Using the spin of an open shell in a 2-RDM bound: 5 electrons in 6 orbitals of H₂B···CH₃···CHO with C1 2.01 Å from B and 1.93 Å from C8

The reacting complex H₂B···CH₃···CHO, with C1 2.01 Å from B and 1.93 Å from C8, in a straight line. Bond lengths in Å: B–H6 1.16. We keep 5 electrons in 6 atom-centred combinations of ROHF/6-31G orbitals of the doublet, and freeze the other 26. They are 1 = sp(B→H6), 2 = s(H6), 3 = p(C1), 4 = sp(B), 5 = sp(C8), 6 = pz(B).

H = Σ h_pq E_pq + ½ Σ (pq|rs)(E_pq E_rs − δ_qr E_ps), where E_pq = a_p†a_q + b_p†b_q, and a and b annihilate up and down electrons. Our bounds are for this finite model, defined by these rounded integrals, with h_pq = h_qp, (pq|rs) = (qp|rs) = (rs|pq) and all others zero. Repulsion integrals under 2 were replaced by their mean field. All energies are in millihartree.
h11 = −1569, h22 = −1464, h33 = −1452, h44 = −1536, h55 = −1153, h66 = −1468, h12 = −410, h13 = −17, h14 = −112, h15 = 1, h23 = −20, h24 = 7, h25 = −1, h34 = −185, h35 = 193, h45 = 39
(11|11) = 636, (11|22) = 463, (11|33) = 254, (11|44) = 477, (11|55) = 143, (11|66) = 489, (22|22) = 859, (22|33) = 192, (22|44) = 318, (22|55) = 122, (22|66) = 341, (33|33) = 680, (33|44) = 342, (33|55) = 320, (33|66) = 260, (44|44) = 548, (44|55) = 174, (44|66) = 449, (55|55) = 587, (55|66) = 147, (66|66) = 484
(12|12) = 11, (13|13) = 2, (14|14) = 48, (16|16) = 63, (24|24) = 7, (26|26) = 3, (34|34) = 9, (35|35) = 5, (45|45) = 3, (46|46) = 45
(11|12) = 11, (11|13) = 7, (11|14) = 14, (11|15) = −2, (11|25) = 2, (11|34) = −6, (11|45) = −17, (22|12) = 7, (22|13) = 6, (22|14) = 8, (22|15) = −2, (22|24) = −33, (22|25) = 6, (22|34) = −5, (22|45) = −9, (33|12) = −6, (33|13) = −14, (33|14) = 18, (33|24) = 12, (33|34) = −23, (33|35) = 9, (33|45) = −6, (44|12) = −11, (44|14) = 18, (44|24) = 19, (44|34) = 5, (44|35) = 2, (44|45) = −19, (55|12) = −2, (55|13) = −5, (55|14) = 6, (55|24) = 4, (55|34) = −4, (55|35) = −3, (55|45) = −10, (66|12) = −4, (66|13) = 4, (66|14) = 6, (66|24) = 9, (66|34) = −3, (66|45) = −15
(12|14) = 3, (12|24) = −3, (13|14) = −2, (14|15) = −3, (14|24) = −3, (14|34) = 3, (16|26) = 3, (16|46) = 25, (16|56) = −2, (26|46) = 2, (34|35) = −2, (46|56) = −2

How cheaply can we narrow the window on the energy E of the lowest doublet, and how much comes from its spin alone? The variational 2-RDM (two-electron reduced density matrix) lower bound, or bootstrap, is a semidefinite program. Its unknowns are the one- and two-body moments (expectation values), and it minimizes ⟨H⟩ under conditions that the true state meets. The moments that it finds, the minimizer, need not be those of any state. They can be taken real, and averaged over spin rotations and the changes of orbitals' signs that leave H unchanged. For an open shell, averaging over rotations makes the program smaller but the bound weaker. We start with the sum rules ⟨N⟩ = 5, ⟨E_pq N⟩ = 5⟨E_pq⟩ and ⟨S²⟩ = ¾, and with ⟨O†O⟩ ≥ 0 for every O that removes two electrons (the P condition), adds two (Q) or moves one (G). Our plan from the start is to take the state with Sz = S in place of the average over rotations. In the first step we compare that with some cheap conditions, and then we set a target for the gap. At each later step we try further conditions, going on to larger ones, up to a limit, if none gains much. We shortlist them by their results, and from that list keep the cheapest that meets the target, or else the cheapest that gains at least nine tenths as much as the best.

For orbital 1, say, α1 = a1†a1, β1 = b1†b1, n1 = E11, q1 = n1 − 1, S1 is its spin, and s1 and d1 project on single and double occupation. A configuration lists the number of electrons in each orbital. The upper bound comes from a trial state, here the lowest doublet eigenvector, at −5508.629. Its main configurations, with their weights rounded down, are 111110 32.1%, 021110 11.5%, 201110 11.3%, 112010 7.8%, 110120 6.1%, 110210 4.6%. Numbers are computed in floating point unless they are called proved. Proved bounds are rounded outwards. Unproved energies and gains can be off by 1 in their last digit, as we round them so that they add up. Working uses the printed numbers, an expectation value given without working uses the unrounded moments, and a 0 may be a small number rounded.

Step 1. P, Q and G give −5516.023, which leaves a gap of 7.394. We show a few of the moments, rounded, in units of 10⁻⁴. We mostly pick ones that differ a lot from the trial state's, or that a test below depends on.
moment | meaning | trial state | minimizer
n6 | electrons in pz(B) | 57 | 588
q4 | excess electrons in sp(B) | −839 | −1202
S1·S4 | spin correlation of sp(B→H6) and sp(B) | 84 | 175
S2·S5 | spin correlation of s(H6) and sp(C8) | −8 | 69
S3·S5 | spin correlation of p(C1) and sp(C8) | −2567 | −2736
S5·S6 | spin correlation of sp(C8) and pz(B) | 0 | 66
E53 | an electron from p(C1) to sp(C8) | −6270 | −6328
Against the trial state, the minimizer changes the terms of H that move no electrons by −8.82. Among the others, it saves most on moving an electron from p(C1) to sp(C8) (−2.34), then an electron from sp(B→H6) to sp(B) (−1.63), then a pair from sp(B→H6) to pz(B) (−1.04).

In this step we search separately for inequalities that involve the total spin, and reserve up to two numbered tests for them, even if other kinds of test promise more. To find the other numbered tests, we scan thousands of simple inequalities and equations at the minimizer, and pick a few that it breaks, favouring short ones with a large estimated gain.

(1) Let T = S1 + S2 + S6, the spin of sp(B→H6), s(H6) and pz(B), and R = S − T. They must couple to spin ½, so T·S = ½(S² + T² − R²) is 0 if T² = 0, and otherwise has these ranges: T² = ¾, −¼ to ¾; T² = 2, −½ to 1; T² = 15/4, −¾ to 5/4. So T² − T·S ≥ 0.
⟨T·R⟩ = ⟨S1·S3 + S1·S4 + S1·S5 + S2·S3 + S2·S4 + S2·S5 + S3·S6 + S4·S6 + S5·S6⟩ = −81 + 175 + (−10) + 92 + (−170) + 69 + 58 + 25 + 66 = 224
With T·S = T² + T·R, ⟨T² − T·S⟩ = ⟨−T·R⟩ = −224, which is impossible. The trial state gives 13.8.

(2) While pz(B) holds one electron, the other orbitals have spin 0 or 1, to make ½ in all. Then S6·S = ½(S² + S6² − (S − S6)²) is ¾ or −¼. So S6·S ≤ ¾ s6.
⟨S6·S⟩ = ⟨¾ s6 + S1·S6 + S2·S6 + S3·S6 + S4·S6 + S5·S6⟩ = ¾(420) + 49 + (−1) + 58 + 25 + 66 = 512
⟨¾ s6 − S6·S⟩ = ¾(420) − 512 = −197, which is impossible. The trial state gives 0.

(3) An odd number of electrons in p(C1), sp(B) and sp(C8) leaves a net spin. With Y = q3 + q4 + q5 and T = S3 + S4 + S5, Y + 2Tz is odd, so its square is at least 1, and averaging over rotations gives 3Y² + 4T² ≥ 3.
⟨Y²⟩ = ⟨3 − s3 − s4 − s5 + 2 q3q4 + 2 q3q5 + 2 q4q5⟩ = 30000 − 6254 − 7005 − 7739 + 2(−2123) + 2(−1714) + 2(−441) = 446
⟨T²⟩ = ⟨¾ s3 + ¾ s4 + ¾ s5 + 2 S3·S4 + 2 S3·S5 + 2 S4·S5⟩ = ¾(6254) + ¾(7005) + ¾(7739) + 2(−3052) + 2(−2736) + 2(1198) = 6568.5
⟨3Y² + 4T² − 3⟩ = 3(446) + 4(6568.5) − 30000 = −2388, which is impossible. The trial state gives 143.

Erdahl's T1 condition is ⟨O†O + OO†⟩ ≥ 0 for any sum O of products of three annihilators. The three-body terms cancel. T2 is like T1, but for products of a creator followed by two annihilators. Braces limit O to some orbitals. Doublet or quartet limits O to that spin. We can ask that a few orbitals have a positive reduced density matrix, with only the electron numbers and spins that the other orbitals can complete. Its higher moments are new unknowns, shared with any other condition on those orbitals.
A condition's cost is its number of Lagrange multipliers: one for an equation or inequality, and r(r + 1)/2 for each spin block with r rows, which makes 2034 for P, Q and G. Its least eigenvalue is that of its matrix at the current minimizer, in the moments' units, with a row for each distinct product of operators. Its gain is the rise in the bound when we add it and solve again. A density matrix has a row for each allowed state. Higher moments are chosen to make the least eigenvalue as large as possible, even where kept conditions share them.
Instead of averaging over rotations, we can take the member |ψ⟩ of the multiplet with Sz = S. Its up and down moments are then separate unknowns, the sum rules say that N↑ − 3, N↓ − 2 and S₊ = Σ a_p†b_p annihilate it, and each block has one change in Sz instead of one spin.
To search for good orbitals for a type of condition, we estimate the gains of many choices, solve with up to three of the most promising, and list the best. Other candidates may just take the orbitals of a numbered test. In all we solve with 13 conditions, and list 9.
condition | cost | least eigenvalue | gain
(1) alone | 1 | – | 1.525
(2) alone | 1 | – | 1.192
(2) for every choice of orbitals | 6 | – | 1.192
(3) for every choice of orbitals | 20 | – | 1.910
density matrix of {3,4,5} | 104 | −11 | 3.090
density matrices of {1,2,4} and {3,4,5} | 208 | −11 | 3.717
quartet T1 | 210 | −105 | 2.239
quartet T2 on {1,3,4,5} | 300 | −177 | 2.433
P, Q and G for Sz = S | 5772 | – | 5.140
Taking Sz = S gains most in this table, but we put a low cap on the others' cost. Adding all of T1 instead would gain 4.978 at a cost of 2695. As planned, we take Sz = S from now on, and the gap falls to 2.254. We set a target of 0.3.

Step 2.
moment | meaning | trial state | minimizer
α4 − β4 | spin density of sp(B) | 5097 | 5060
α6 − β6 | spin density of pz(B) | 0 | 43
S2·S4 | spin correlation of s(H6) and sp(B) | −90 | −185
S3·S5 | spin correlation of p(C1) and sp(C8) | −2567 | −2579
E61² | a pair from sp(B→H6) to pz(B) | −320 | −420

The negative eigenvalues of the whole T1 matrix, over spin orbitals, add up to −425 in those units, with most weight on products of the orbitals 126 (11%), 345 (9%), 124 (5%) and 123 (5%). Those of T2 add up to −2346, led by 4†12 (3%), 1†12 (3%), 2†12 (2%) and 6†12 (2%).

(4) X = α3 + α4 + α5 − 1 takes integer values, so X(X − 1) ≥ 0.
⟨½X(X − 1)⟩ = ⟨1 − α3 − α4 − α5 + α3α4 + α3α5 + α4α5⟩ = 10000 − 4417 − 7092 − 8375 + 1557 + 2802 + 5514 = −11, which is impossible. The trial state gives 2.7.

(5) In a doublet, the spins of p(C1) and sp(B) are correlated equally along every axis, since 3 S3z S4z − S3·S4 has spin 2, which can't couple ½ to ½.
⟨3 S3z S4z − S3·S4⟩ = ⟨½ α3α4 − ½ β3α4 − ½ α3β4 + a3†b4†b3a4 + ½ β3β4⟩ = ½(1557) − ½(4302) − ½(1218) + 1972 + ½(2) = −8.5, which is impossible.

T2′ extends T2 by letting each of its two squares add its own single annihilators, on any of the same orbitals, to O. Three sets in braces give the orbitals for each of O's three factors. Spin-resolved P, Q and G count only the part of O|ψ⟩ whose spin equals its Sz = M ≥ 0. With O′ = [S₊, O] and O″ = [S₊, O′], its squared norm is ⟨O†O⟩ − ⟨O′†O′⟩/(2M + 2) + ⟨O″†O″⟩/(2(2M + 2)(2M + 3)). The quadrupole sum rules say that all two-body operators of spin 2 have zero expectation in a doublet. A triangle inequality says that the probabilities of an occupation pattern on three spin orbitals and of its opposite have a nonnegative sum.
We solve with 12 conditions, and list 9.
condition | cost | least eigenvalue | gain
(4) for every choice of orbitals | 20 | – | 0.072
quadrupole sum rules | 120 | – | 0.321
T2′ on {4,6} | 216 | −2.7 | 0.002
T1 on {1,2,4,6} | 620 | −15 | 0.416
T1 on {1}{2,3,6}{1,2,3,4,6} | 642 | −14 | 0.327
spin-resolved P | 786 | −25 | 0.135
spin-resolved Q | 786 | −5.4 | 0.022
all triangle inequalities | 880 | −11 | 0.074
spin-resolved G | 3294 | −26 | 0.378
We keep T1 on {1,2,4,6}, and the gap falls to 1.838.

Step 3.
moment | meaning | trial state | minimizer
d6 | pz(B) doubly occupied | 29 | 46
α4 − β4 | spin density of sp(B) | 5097 | 5053
α6 − β6 | spin density of pz(B) | 0 | 48
S2·S4 | spin correlation of s(H6) and sp(B) | −90 | −183
E41 | an electron from sp(B→H6) to sp(B) | 524 | 543

The negative eigenvalues of T1 add up to −422, led by 126 (7%), 345 (7%), 124 (6%) and 123 (6%). Those of T2 add up to −2317, led by 1†12 (2%), 4†12 (2%), 3†12 (2%) and 2†12 (2%).

(6) X = β3 + β5 + β6 − α6 takes integer values, so X(X − 1) ≥ 0.
⟨½X(X − 1)⟩ = ⟨α6 + β3β5 − β3α6 + β3β6 − β5α6 + β5β6 − α6β6⟩ = 96 + 7 − 39 + 10 − 51 + 12 − 46 = −11, which is impossible. The trial state gives 6.2.

(7) In a doublet, the spins of sp(C8) and pz(B) are correlated equally along every axis, since 3 S5z S6z − S5·S6 has spin 2, which can't couple ½ to ½.
⟨3 S5z S6z − S5·S6⟩ = ⟨½ α5α6 − ½ β5α6 − ½ α5β6 + a5†b6†b5a6 + ½ β5β6⟩ = ½(38) − ½(51) − ½(31) + (−1) + ½(12) = −17, which is impossible.

We solve with 24 conditions, and list 12. From a long list like this one we also drop some at random, but never the best of all.
condition | cost | least eigenvalue | gain
(6) for every choice of orbitals | 60 | – | 0.026
quadrupole sum rules | 120 | – | 0.257
T2′ on {4,6} | 216 | −4.2 | 0.005
density matrix of {1,2,4} | 218 | – | 0.279
T1 on {6}{1,2,4}{1,2,3,4} | 504 | −18 | 0.171
spin-resolved P | 786 | −26 | 0.106
spin-resolved Q | 786 | −8.4 | 0.031
all triangle inequalities | 880 | −2.6 | 0.001
T2′ on {1,2,4} | 1896 | −9.0 | 0.182
T1 on {1,2,3,4,6} | 2660 | −22 | 0.455
T1 on {1,2,3,4,5} | 2660 | −21 | 0.525
spin-resolved G | 3294 | −32 | 0.314
The last addition has cut the gain of all triangle inequalities from 0.074 to 0.001. We keep T1 on {1,2,3,4,5}, and the gap falls to 1.313.

Step 4.
moment | meaning | trial state | minimizer
α4 − β4 | spin density of sp(B) | 5097 | 5065
α6 − β6 | spin density of pz(B) | 0 | 32
S1·S4 | spin correlation of sp(B→H6) and sp(B) | 84 | 147
S2·S4 | spin correlation of s(H6) and sp(B) | −90 | −159
E41 | an electron from sp(B→H6) to sp(B) | 524 | 539
Against the trial state, the minimizer changes the terms of H that move no electrons by −1.59. Among the others, it saves most on moving an electron from sp(B→H6) to sp(B) (−0.40), then a pair from sp(B→H6) to pz(B) (−0.29), then two electrons from sp(B→H6) and sp(B) to pz(B) (−0.28).

The negative eigenvalues of T1 add up to −155, led by 126 (11%), 346 (10%), 356 (8%) and 336 (6%). Those of T2 add up to −1345, led by 1†12 (3%), 2†12 (3%), 6†46 (2%) and 6†12 (2%).

(8) In a doublet, the spins of sp(B) and sp(C8) are correlated equally along every axis, since S4·S5 − 3 S4z S5z has spin 2, which can't couple ½ to ½.
⟨S4·S5 − 3 S4z S5z⟩ = ⟨−½ α4α5 + ½ β4α5 + ½ α4β5 − a4†b5†b4a5 − ½ β4β5⟩ = −½(5532) + ½(1877) + ½(1842) − (−900) − ½(12) = −12.5, which is impossible.

We solve with 13 conditions, and list 11.
condition | cost | least eigenvalue | gain
quadrupole sum rules | 120 | – | 0.183
T1 on {3,4,5,6} | 620 | −17 | 0.088
spin-resolved P | 786 | −23 | 0.115
spin-resolved Q | 786 | −2.2 | 0.010
density matrices of {1,2,4}, {1,4,6}, {2,4,6} and {3,4,6} | 872 | – | 0.423
all triangle inequalities | 880 | −3.1 | 0.002
T1 on {4,5}{1,3,6}{1,3,4,6} | 1422 | −12 | 0.086
T2′ on {1,2,4} | 1896 | −5.7 | 0.109
spin-resolved G | 3294 | −25 | 0.203
all of T1 | 8610 | −24 | 0.646
T2′ on {1,2,4,6}†{1,2}{1,2,3,4,6} | 11318 | −17 | 0.405
We keep all of T1, and the gap falls to 0.667.

Step 5.
moment | meaning | trial state | minimizer
α4 − β4 | spin density of sp(B) | 5097 | 5081
α6 − β6 | spin density of pz(B) | 0 | 24
S1·S4 | spin correlation of sp(B→H6) and sp(B) | 84 | 130
S2·S4 | spin correlation of s(H6) and sp(B) | −90 | −138
E61² | a pair from sp(B→H6) to pz(B) | −320 | −343

The whole T1 matrix has hardly any negative part. The negative eigenvalues of T2 add up to −481, led by 1†12 (4%), 2†12 (4%), 1†14 (3%) and 4†12 (3%).

(9) In a doublet, the spins of p(C1) and pz(B) are correlated equally along every axis, since S3·S6 − 3 S3z S6z has spin 2, which can't couple ½ to ½.
⟨S3·S6 − 3 S3z S6z⟩ = ⟨−½ α3α6 + ½ β3α6 + ½ α3β6 − a3†b6†b3a6 − ½ β3β6⟩ = −½(29) + ½(23) + ½(16) − 3 − ½(13) = −4.5, which is impossible.

We solve with 8 conditions, and list 7.
condition | cost | least eigenvalue | gain
quadrupole sum rules | 120 | – | 0.102
spin-resolved P | 786 | −13 | 0.049
spin-resolved Q | 786 | −1.6 | 0.011
density matrices of {1,2,4}, {1,4,6}, {2,4,6} and {3,4,6} | 872 | – | 0.185
T1 on {1,2,3,4,6} | 2660 | 0.09 | 0.000
spin-resolved G | 3294 | −13 | 0.099
T2′ on {1,2,3,4} | 9912 | −11 | 0.296
We keep T2′ on {1,2,3,4}, and the gap falls to 0.371.

Step 6.
moment | meaning | trial state | minimizer
n6 | electrons in pz(B) | 57 | 84
α5 − β5 | spin density of sp(C8) | 6118 | 6104
α6 − β6 | spin density of pz(B) | 0 | 18
S2·S3 | spin correlation of s(H6) and p(C1) | 42 | 56
E41 | an electron from sp(B→H6) to sp(B) | 524 | 531

The negative eigenvalues of T2 add up to −218, led by 4†35 (4%), 4†34 (3%), 2†12 (3%) and 3†34 (3%).

condition | cost | least eigenvalue | gain
quadrupole sum rules | 120 | – | 0.064
spin-resolved Q | 786 | −1.1 | 0.006
spin-resolved P | 786 | −4.9 | 0.022
all triangle inequalities | 880 | 1.0 | 0.000
spin-resolved G | 3294 | −5.6 | 0.046
T2′ on {1,3,4,5} | 9912 | −6.7 | 0.097
We keep T2′ on {1,3,4,5}, and the gap falls to 0.274.

That meets the target. All three spin-resolved conditions and the quadrupole sum rules, in place of our additions, would leave 1.537. Leaving out each addition in turn would lose 0.000, 0.000, 0.261, 0.245 and 0.097. So T1 on {1,2,3,4,5}, the costliest that the target can spare, could now be dropped, which would save 2660 and leave a gap of 0.274. For comparison, P, Q and G for Sz = S would leave 0.667 with all of T1 at a cost of 8610, or 0.015 with all of T2′ at a cost of 109632.

For the conditions that we kept, the Lagrange multipliers write H as a constant plus terms with nonnegative expectation values (a sum-of-squares certificate, too long to print). Rounding them and the trial state, checking in exact arithmetic and rounding the result outwards proves −5508.904 ≤ E ≤ −5508.629.
Evaluating the certificate in the trial state shows where the remaining gap is, rounded so as to add up: 0.016 in P, 0.019 in Q, 0.040 in G, 0.003 in T1 on {1,2,3,4,5}, 0.087 in all of T1, 0.050 in T2′ on {1,2,3,4} and 0.059 in T2′ on {1,3,4,5}. The other condition has under 0.001.